Sums of squares for the gap of a qutrit chain with a matrix-product ground state

On an infinite chain with the states |0⟩, |1⟩, |2⟩, Ω has amplitudes ⋯A(s₁)A(s₂)⋯, where
A(0) = [[2,0], [0,−1]]
A(1) = [[0,1], [2,0]]
A(2) = [[1,0], [0,2]]
In H = Σhᵢ, each h projects 2 adjacent sites on the kernel of their density matrix in Ω. Bound the bulk gap Δ.

All bounds are rounded outwards (lower ones down, upper ones up). The percentage width comes from the printed bounds, as does the percentage after “at least”, which is rounded down.

The entries of A(s₁)A(s₂) give the 2-site states that occur in Ω:
(1,1): 4|00⟩ + 2|02⟩ + 2|11⟩ + 2|20⟩ + |22⟩
(1,2): 2|01⟩ − |10⟩ + 2|12⟩ + |21⟩
(2,1): −2|01⟩ + 4|10⟩ + 2|12⟩ + 4|21⟩
(2,2): |00⟩ − 2|02⟩ + 2|11⟩ − 2|20⟩ + 4|22⟩
They span 4 of 9 dimensions. Products of length 2 span all 2×2 matrices and 3 sites have exactly 4 zero-energy states. So on any longer stretch those differ only by their end indices, and Ω is the infinite chain's only one. The range of h, split into the parts P that it does not mix, is the orthogonal complement, spanned by these orthogonal vectors (squared norms in brackets):
P₁: φ₁ = |02⟩ − |20⟩ (2); φ₂ = 2|00⟩ − 5|11⟩ + 2|22⟩ (33); φ₃ = 4|00⟩ − 3|02⟩ − 3|20⟩ − 4|22⟩ (50)
P₂: φ₄ = 2|01⟩ + |10⟩ − 2|12⟩ + |21⟩ (10); φ₅ = |01⟩ + 2|10⟩ + |12⟩ − 2|21⟩ (10)

The transfer map E(X) = ΣA(s)XA(s)ᵀ is [[5,1], [4,5]] on X₁₁,X₂₂ and [[0,2], [2,0]] on X₁₂,X₂₁. From (x + 2)(x − 2)(x − 3)(x − 7) = 0 its top eigenvalue is λ = 7, with left eigenvector L = diag(2, 1) and right R = diag(1, 2). The next in modulus is 3, so the correlation length is 1.18.

Upper bound. Superpose, with phases zˣ = e^(ikx), the states in which site x has B in place of A, where B(0) = 2e₁₁, B(1) = e₁₂, B(2) = e₁₁ in matrix units eᵢⱼ. A term of H feels only the copies with B under it, and each φ with N ≠ 0 contributes:
φ | N = ⟨φ|BA + zAB⟩ | tr(N†LNR)/‖φ‖²
φ₂ | 10ze₁₁ − 10ze₂₂ | 400/33
φ₄ | 5ze₁₂ | 10
φ₅ | 10ze₂₁ | 10
The sum 1060/33, over λ²tr(LR) = 196, is the energy per site: 265/1617 at k = 0. Less their component 1/2 along Ω, copies 0,1,2,3 sites apart overlap by 1/4, 3/28, 9/196, 27/1372, and the Fourier sum of all overlaps is the squared norm per site, 5/8. So Δ ≤ 0.263. The single mode Σₓe^(ikx)(Oₓ − ⟨O⟩)Ω with O = |0⟩⟨0| and k = 0 gives 0.728. Optimizing B on 1, 2, 3, 4, 5 sites (8, 24, 72, 216, 648 parameters, 3 s) gives Δ ≤ 424/1617, 0.2536, 0.2534, 0.2534, 0.2534 at k = 0.

A short certificate, checked exactly, is M = 0.5{h₁,h₂} + 0.5{h₂,h₃} + {h₁,h₃} + 0.2h₁ + 0.4h₂ + 0.19h₃ ≥ 0, with h² = h. The anticommutators have total weight 1 at each distance up to 2, as in H², and farther terms commute and have products ≥ 0. So the translates of M add up to at most H² − 0.21H, and Δ ≥ 0.21.

Lower bounds. Let εₘ be the least nonzero level of m consecutive terms with open ends. Terms more than 1 apart commute, so their products are ≥ 0, and ‖h‖ ≤ 1. Squaring the block and adding its translates, as Knabe did, then gives Δ ≥ (mεₘ − 1)/(m − 1). Gosset and Mozgunov's weights j(m + 1 − j) on the terms give (35/32)(ε₅ − 1/7) at m = 5. More flexibly, a semidefinite program makes Σᵢⱼhᵢhⱼ/(m − |i − j|) − γΣhᵢ/m + Y⊗1 − 1⊗Y ≥ 0 on the block, where Y acts on the excited states of m − 1 terms, within each class of strings that they connect. Over all translates Y cancels and only distant products are missing, so H² ≥ γH and Δ ≥ γ.
m | largest matrix | εₘ ≥ | Knabe | Gosset–Mozgunov | unknowns in Y | γ | seconds
2 | 14 | 1/2 | none | none | 9 | none | 0.01
3 | 41 | 0.4142 | 0.1213 | 0.158 | 144 | 0.229 | 0.06
4 | 122 | 0.3669 | 0.155 | 0.198 | 1521 | 0.2521 | 2
5 | 365 | 0.3359 | 0.169 | 0.211 | – | not run | 0.2

What mattered at m = 4. Each version of that inequality is limited by a worst block state (uncertified), whose products at distance 0, 1, … add up to about the best γ, in units of its energy. With Y = 0 it has 15, 35, 35, 15% of its energy on successive terms, whereas Y forces equal shares.
version | % of its energy in the leading parts of h | products by distance | γ
Y = 0 | P₂: 68, P₁: 32 | 1.000, −0.863, 0.036, 0.0002 | 0.172
no products beyond distance 1 | P₁: 51, P₂: 49 | 1.000, −0.837 | 0.163
full | P₂: 59, P₁: 41 | 1.000, −0.784, 0.035, 0.001 | 0.2521
The best trial state puts 40, 60% of its energy in P₁, P₂.

So 0.2521 ≤ Δ ≤ 0.2534, a width of 0.51% of the upper bound. The level ε₅ exceeds Δ by at least 32%. A ring of 9 sites has gap 0.253 (uncertified).